H₅⁴⁺ as an even chain of five: a two-sided bound from Temple's inequality, with the next level bounded by Sturmians

An electron moves around these fixed nuclei, with positions (x, y, z) in bohr:
  1: charge 1 at (0, 0, −1.6)
  2: charge 1 at (0, 0, −0.8)
  3: charge 1 at (0, 0, 0)
  4: charge 1 at (0, 0, 0.8)
  5: charge 1 at (0, 0, 1.6)
E is the ground-state energy. In atomic units, without the constant repulsion between the nuclei, H = −∇²/2 + V, where V is the sum over the nuclei of −(charge)/(distance from the nucleus). Write Δ for ∇².
A variational calculation with many Gaussians gives E ≈ −3.8525 (computed). It guides the search, but the proof does not rely on it. The task is to bound E from both sides, without a basis set. Proved bounds are rounded outwards at each step, and the window comes from the printed bounds.

Let E₁ be the next level among states that are even in x, y and z, as the lowest one is. On these states (H − E)(H − E₁) ≥ 0, as no level lies between. For a trial state with mean ⟨H⟩ < E₁ and variance σ² = ⟨H²⟩ − ⟨H⟩², that gives
  ⟨H⟩ − σ²/(E₁ − ⟨H⟩) ≤ E ≤ ⟨H⟩ (Temple's inequality).
E₁ may be replaced by a proved lower bound that is still above ⟨H⟩, but not by a variational estimate, which is too high. So first bound E₁ from below.

Let T = (k² − ∇²)/2. By the Birman–Schwinger principle, H has as many levels below −k²/2 as −kT⁻¹V has eigenvalues above k. For one nucleus of charge Z, that operator's eigenvalues are Z/n, and its eigenfunctions are the Sturmians of shell n, which are hydrogen-like orbitals that all have the exponent k. Keep the shells n ≤ N on each nucleus, and raise its other eigenvalues to Z/(N + 1). In the inner product ⟨f|T|g⟩, that gives
  −kT⁻¹V ≤ C + F,
where the number C is the sum of Z/(N + 1) over the nuclei, and F is the sum of Z(1/n − 1/(N + 1)) times the projection on each shell that is kept. F has finite rank, so its eigenvalues are those of a small matrix of the Sturmians' overlaps. These are polynomials times exponentials, such as (1 + kR) exp(−kR) for two 1s Sturmians a distance R apart. If C plus F's second largest eigenvalue on these states is at most k, then E₁ ≥ −k²/2. Each step tries one more shell on each group of nuclei, up to N = 3, and keeps the best if it gains enough. Here are the smallest such k, rounded up, as shells are added, where N is listed for the groups of nuclei {1, 5}, {2, 4} and {3}:
  N | size of the matrix | C | k | F's two largest eigenvalues | −k²/2, rounded down
  1, 1, 1 | 3 | 2.500 | 2.97 | 0.803, 0.467 | −4.42
  2, 1, 1 | 5 | 2.167 | 2.74 | 0.965, 0.572 | −3.76 (kept)
  1, 2, 1 | 5 | 2.167 | 2.77 | 1.037, 0.595 | −3.84
  1, 1, 2 | 4 | 2.333 | 2.86 | 0.944, 0.521 | −4.09
  3, 1, 1 | 9 | 2.000 | 2.65 | 1.082, 0.648 | −3.52
  2, 2, 1 | 7 | 1.833 | 2.54 | 1.224, 0.701 | −3.23 (kept)
  2, 1, 2 | 6 | 2.000 | 2.62 | 1.111, 0.617 | −3.44
  3, 2, 1 | 11 | 1.667 | 2.45 | 1.363, 0.777 | −3.01
  2, 3, 1 | 11 | 1.667 | 2.45 | 1.401, 0.778 | −3.01
  2, 2, 2 | 8 | 1.667 | 2.41 | 1.409, 0.741 | −2.91 (kept)
  3, 2, 2 | 12 | 1.500 | 2.31 | 1.567, 0.809 | −2.67 (kept)
  2, 3, 2 | 12 | 1.500 | 2.32 | 1.599, 0.817 | −2.70
  2, 2, 3 | 11 | 1.583 | 2.38 | 1.503, 0.794 | −2.84
  3, 3, 2 | 16 | 1.333 | 2.22 | 1.767, 0.886 | −2.47 (kept)
  3, 2, 3 | 15 | 1.417 | 2.28 | 1.663, 0.860 | −2.60
One more step, not shown, raises the bound by less than 5% of its distance from the computed E, so it is not kept. At k = 2.22, the condition was verified in interval arithmetic, which proves E₁ ≥ −2.47.

Terms that are alike share a coefficient, and are written as sums:
  Σ is over all the nuclei
  Σ_B is over nuclei 2 and 4
  Σ_C is over nucleus 3
  Σ_K is over the pairs (1, 2) and (5, 4), 0.80 apart
  Σ_L is over the pairs (2, 3) and (4, 3), 0.80 apart
Inside a sum, a is the electron's distance from the first nucleus and b from the second. So |∇a| = 1 and Δa = 2/a, and c = ∇a·∇b is the cosine of the angle between the directions to the two nuclei. Also r² = x² + y² + z².

Now take ψ = P, with P a combination of Slater-like functions, so that Hψ = VP − ΔP/2. The variance is the mean square of Hψ/ψ − ⟨H⟩, the deviation of the local energy. The tables of regions show where that is large, but do not steer the search. Each round scans a fixed list of functions, with exponents and constants sized from the variational calculation, skipping any that are nearly combinations of those in use. Of the candidates that do not raise ⟨H⟩ too far, it keeps the one that gives the least σ². The others shown are sampled afterwards, favouring a low σ² or ⟨H⟩ but leaving out near-ties with the one kept. These rounds are only computed, and the last state is then treated rigorously.

Using the computed E, draw an exponent at random near 0.9√(−2E), and round it. Start with equal orbitals on all the nuclei, P = Σ(exp(−2.5a)).
Then ⟨H⟩ ≈ −3.55 and σ² ≈ 4.3. Temple's correction is about 4.3/1.1 ≈ 3.9.

Round 1. The variance comes from these regions:
  region | probability | share of σ² | mean deviation there
  within 0.3 of nucleus 1 or 5 | 5% | 48% | 4
  within 0.3 of nucleus 2 or 4 | 8% | 28% | 1.8
  within 0.3 of nucleus 3 | 4% | 12% | 1.5
  in between | 73% | 11% | −0.5
  over 1 from every nucleus | 10% | 1% | −0.6
Some of the candidates have these Laplacians:
  f = exp(−4√(2 + r²)), Δf = (16r²/(2 + r²) + 4r²/((2 + r²)√(2 + r²)) − 12/√(2 + r²)) exp(−4√(2 + r²)).
  f = Σ_B(exp(−4a)), Δf = Σ_B((16 − 8/a) exp(−4a)).
  f = Σ_K(exp(−2a − 0.5b)), Δf = Σ_K((−4/a − 1/b + 4.25 + 2c) exp(−2a − 0.5b)).
  f = Σ_B(a exp(−2.5a)), Δf = Σ_B((2/a − 10 + 6.25a) exp(−2.5a)).
  f = Σ_L((a + b) exp(−1.25a − 1.25b)), Δf = Σ_L((2/a − 2.5(a + b)/a + 2/b − 2.5(a + b)/b − 5(1 + c) + 3.125(1 + c)(a + b)) exp(−1.25a − 1.25b)).
  f = Σ_L(b exp(−2.5a)), Δf = Σ_L((2/b − 5b/a + 6.25b − 5c) exp(−2.5a)).
  f = exp(−2.5√(0.5 + r²)), Δf = (6.25r²/(0.5 + r²) + 2.5r²/((0.5 + r²)√(0.5 + r²)) − 7.5/√(0.5 + r²)) exp(−2.5√(0.5 + r²)).
With the coefficients that minimize σ² for each of the 90 candidates, the results include:
  function | its coefficient | ⟨H⟩ | σ²
  exp(−4√(2 + r²)) | 570 | −3.782 | 0.650
  Σ_B(exp(−4a)) | −0.33 | −3.546 | 3.59
  Σ_K(exp(−2a − 0.5b)) | 0.45 | −3.460 | 4.27
  Σ_B(a exp(−2.5a)) | 2.0 | −3.728 | 0.898
  Σ_L((a + b) exp(−1.25a − 1.25b)) | 2.6 | −3.793 | 0.356
  Σ_L(b exp(−2.5a)) | 0.76 | −3.562 | 3.66
  exp(−2.5√(0.5 + r²)) | 13 | −3.799 | 0.534
Keep Σ_L((a + b) exp(−1.25a − 1.25b)). Rounded, P = Σ(exp(−2.5a)) + 2.6 Σ_L((a + b) exp(−1.25a − 1.25b)).
Then ⟨H⟩ ≈ −3.79 and σ² ≈ 0.36. Temple's correction is about 0.36/1.3 ≈ 0.28.

Round 2. The variance comes from these regions:
  region | probability | share of σ² | mean deviation there
  within 0.3 of nucleus 1 or 5 | 2% | 31% | 1.4
  within 0.3 of nucleus 2 or 4 | 5% | 12% | −0.8
  within 0.3 of nucleus 3 | 3% | 14% | −1.1
  in between | 69% | 32% | −0.06
  over 1 from every nucleus | 21% | 11% | 0.42
Some of the candidates have these Laplacians:
  f = z² exp(−2.5√(2 + r²))/(2 + r²), Δf = (2/(2 + r²) − 17.5z²/((2 + r²)√(2 + r²)) − 14z²/(2 + r²)² + 6.25r²z²/(2 + r²)² + 12.5r²z²/((2 + r²)²√(2 + r²)) + 8r²z²/(2 + r²)³) exp(−2.5√(2 + r²)).
  f = Σ_L(exp(−2.5b)/(1 + a)), Δf = Σ_L((−5/(b(1 + a)) + 6.25/(1 + a) − 2/(a(1 + a)²) + 5c/(1 + a)² + 2/(1 + a)³) exp(−2.5b)).
  f = Σ_K(exp(−2.5a)/(2 + b)), Δf = Σ_K((−5/(a(2 + b)) + 6.25/(2 + b) − 2/(b(2 + b)²) + 5c/(2 + b)² + 2/(2 + b)³) exp(−2.5a)).
  f = Σ_C(exp(−2.5a)/(2 + a)), Δf = Σ_C((−5/(a(2 + a)) + 6.25/(2 + a) − 2/(a(2 + a)²) + 5/(2 + a)² + 2/(2 + a)³) exp(−2.5a)).
  f = Σ_K((a − b) exp(−2.5a)), Δf = Σ_K((2/a − 2/b − 10 + 5b/a + 6.25a − 6.25b + 5c) exp(−2.5a)).
  f = Σ_L(exp(−1.25a − 1.25b)), Δf = Σ_L((−2.5/a − 2.5/b + 3.125(1 + c)) exp(−1.25a − 1.25b)).
With the coefficients that minimize σ² for each of the 89 candidates, the results include:
  function | its coefficient | ⟨H⟩ | σ²
  z² exp(−2.5√(2 + r²))/(2 + r²) | 54 | −3.782 | 0.312
  Σ_L(exp(−2.5b)/(1 + a)) | 0.80 | −3.807 | 0.273
  Σ_K(exp(−2.5a)/(2 + b)) | −1.6 | −3.814 | 0.220
  Σ_C(exp(−2.5a)/(2 + a)) | 1.1 | −3.800 | 0.308
  Σ_K((a − b) exp(−2.5a)) | 0.50 | −3.817 | 0.180
  Σ_L(exp(−1.25a − 1.25b)) | 6.0 | −3.836 | 0.0636
Keep Σ_L(exp(−1.25a − 1.25b)). Rounded, P = Σ(exp(−2.5a)) + 3 Σ_L((a + b) exp(−1.25a − 1.25b)) + 6 Σ_L(exp(−1.25a − 1.25b)).
Then ⟨H⟩ ≈ −3.837 and σ² ≈ 0.065. Temple's correction is about 0.065/1.4 ≈ 0.046.

Round 3. The variance comes from these regions:
  region | probability | share of σ² | mean deviation there
  within 0.3 of nucleus 1 or 5 | 1% | 15% | −0.2
  within 0.3 of nucleus 2 or 4 | 5% | 8% | −0.23
  within 0.3 of nucleus 3 | 6% | 9% | 0.22
  in between | 72% | 56% | −0.04
  over 1 from every nucleus | 16% | 12% | 0.20
Some of the candidates have these Laplacians:
  f = Σ_K(exp(−1.25a − 1.25b)), Δf = Σ_K((−2.5/a − 2.5/b + 3.125(1 + c)) exp(−1.25a − 1.25b)).
  f = Σ_K(exp(−0.5a − 2b)), Δf = Σ_K((−1/a − 4/b + 4.25 + 2c) exp(−0.5a − 2b)).
  f = Σ_L((b² − a²) exp(−6b)), Δf = Σ_L((12a²/b − 36b − 36a² + 24ac + 36b²) exp(−6b)).
  f = Σ_C(a² exp(−6a)), Δf = Σ_C((6 − 36a + 36a²) exp(−6a)).
With the coefficients that minimize σ² for each of the 88 candidates, the results include:
  function | its coefficient | ⟨H⟩ | σ²
  Σ_K(exp(−1.25a − 1.25b)) | 9.0 | −3.8511 | 0.00637
  Σ_K(exp(−0.5a − 2b)) | 1.2 | −3.8419 | 0.0423
  Σ_L((b² − a²) exp(−6b)) | 0.11 | −3.8368 | 0.0605
  Σ_C(a² exp(−6a)) | 2.3 | −3.8361 | 0.0627
Keep Σ_K(exp(−1.25a − 1.25b)). Rounded, P = Σ(exp(−2.5a)) + 7 Σ_L((a + b) exp(−1.25a − 1.25b)) + 20 Σ_L(exp(−1.25a − 1.25b)) + 9 Σ_K(exp(−1.25a − 1.25b)).
Then ⟨H⟩ ≈ −3.8510 and σ² ≈ 0.0065. Temple's correction is about 0.0065/1.4 ≈ 0.0046.

Round 4. The variance comes from these regions:
  region | probability | share of σ² | mean deviation there
  within 0.3 of nucleus 1 or 5 | 1% | 2% | within ±0.005
  within 0.3 of nucleus 2 or 4 | 6% | 6% | −0.03
  within 0.3 of nucleus 3 | 5% | 3% | 0.03
  in between | 72% | 39% | −0.03
  over 1 from every nucleus | 16% | 50% | 0.12
Some of the candidates have these Laplacians:
  f = Σ_K((a + b)² exp(−1.25a − 1.25b)), Δf = Σ_K((4(a + b)/a − 2.5(a + b)²/a + 4(a + b)/b − 2.5(a + b)²/b + 4(1 + c) − 10(1 + c)(a + b) + 3.125(1 + c)(a + b)²) exp(−1.25a − 1.25b)).
  f = Σ_L((a + b)² exp(−1.25a − 1.25b)), Δf = Σ_L((4(a + b)/a − 2.5(a + b)²/a + 4(a + b)/b − 2.5(a + b)²/b + 4(1 + c) − 10(1 + c)(a + b) + 3.125(1 + c)(a + b)²) exp(−1.25a − 1.25b)).
  f = Σ_C(a³ exp(−2.5a)), Δf = Σ_C((12a − 20a² + 6.25a³) exp(−2.5a)).
  f = Σ_L((a² − b²) exp(−4a)), Δf = Σ_L((−24a + 8b²/a + 16a² − 16b² + 16bc) exp(−4a)).
With the coefficients that minimize σ² for each of the 87 candidates, the results include:
  function | its coefficient | ⟨H⟩ | σ²
  Σ_K((a + b)² exp(−1.25a − 1.25b)) | −0.30 | −3.85148 | 0.00523
  Σ_L((a + b)² exp(−1.25a − 1.25b)) | −0.63 | −3.85212 | 0.00335
  Σ_C(a³ exp(−2.5a)) | −1.5 | −3.85211 | 0.00371
  Σ_L((a² − b²) exp(−4a)) | no gain (meaning under about 1%)
Keep Σ_L((a + b)² exp(−1.25a − 1.25b)). Rounded, P = Σ(exp(−2.5a)) + 7.8 Σ_L((a + b) exp(−1.25a − 1.25b)) + 17 Σ_L(exp(−1.25a − 1.25b)) + 8 Σ_K(exp(−1.25a − 1.25b)) − 0.6 Σ_L((a + b)² exp(−1.25a − 1.25b)).
Then ⟨H⟩ ≈ −3.8522 and σ² ≈ 0.0034. Temple's correction is about 0.0034/1.4 ≈ 0.0024.

Round 5. The variance comes from these regions:
  region | probability | share of σ² | mean deviation there
  within 0.3 of nucleus 1 or 5 | 1% | 8% | 0.09
  within 0.3 of nucleus 2 or 4 | 6% | 17% | −0.01
  within 0.3 of nucleus 3 | 5% | 9% | 0.03
  in between | 73% | 55% | −0.01
  over 1 from every nucleus | 15% | 11% | 0.036
Some of the candidates have these Laplacians:
  f = Σ_L(exp(−0.5a − 2b)), Δf = Σ_L((−1/a − 4/b + 4.25 + 2c) exp(−0.5a − 2b)).
  f = Σ_K((b² − a²) exp(−4b)), Δf = Σ_K((8a²/b − 24b − 16a² + 16ac + 16b²) exp(−4b)).
  f = Σ_K(exp(−2a − 2b)), Δf = Σ_K((−4/a − 4/b + 8 + 8c) exp(−2a − 2b)).
  f = Σ_K(ab exp(−1.25a − 1.25b)), Δf = Σ_K((2a/b + 2b/a − 2.5a(2 + c) − 2.5b(2 + c) + 2c + 3.125ab(1 + c)) exp(−1.25a − 1.25b)).
With the coefficients that minimize σ² for each of the 85 candidates, the results include:
  function | its coefficient | ⟨H⟩ | σ²
  Σ_C(exp(−2.5a)/(2 + a)) | no gain
  z² exp(−2.5√(2 + r²))/(2 + r²) | 48 | −3.85243 | 0.00191
  Σ_L(exp(−0.5a − 2b)) | no gain
  Σ_K((b² − a²) exp(−4b)) | −0.13 | −3.85212 | 0.00316
  Σ_K(exp(−2a − 2b)) | −2.4 | −3.85236 | 0.00146
  Σ_K(ab exp(−1.25a − 1.25b)) | 0.40 | −3.85217 | 0.00326
Keep Σ_K(exp(−2a − 2b)). Rounded, P = Σ(exp(−2.5a)) + 6.7 Σ_L((a + b) exp(−1.25a − 1.25b)) + 14 Σ_L(exp(−1.25a − 1.25b)) + 8.4 Σ_K(exp(−1.25a − 1.25b)) − 0.643 Σ_L((a + b)² exp(−1.25a − 1.25b)) − 2.43 Σ_K(exp(−2a − 2b)).
Then ⟨H⟩ ≈ −3.8523 and σ² ≈ 0.0015. Temple's correction is about 0.0015/1.4 ≈ 0.0011.
One more round finds a smaller σ², but it is below the search's preset floor on σ², so that state is not kept, and the search stops.

For the last state kept, integration with interval arithmetic on boxes, with separate bounds at the nuclei and far away, gives −3.85236 ≤ ⟨H⟩ ≤ −3.85231 and σ² ≤ 0.00151. Temple's correction is at most 0.00151/1.38 ≤ 0.00110, which proves −3.85346 ≤ E ≤ −3.85231, a window of 0.0012.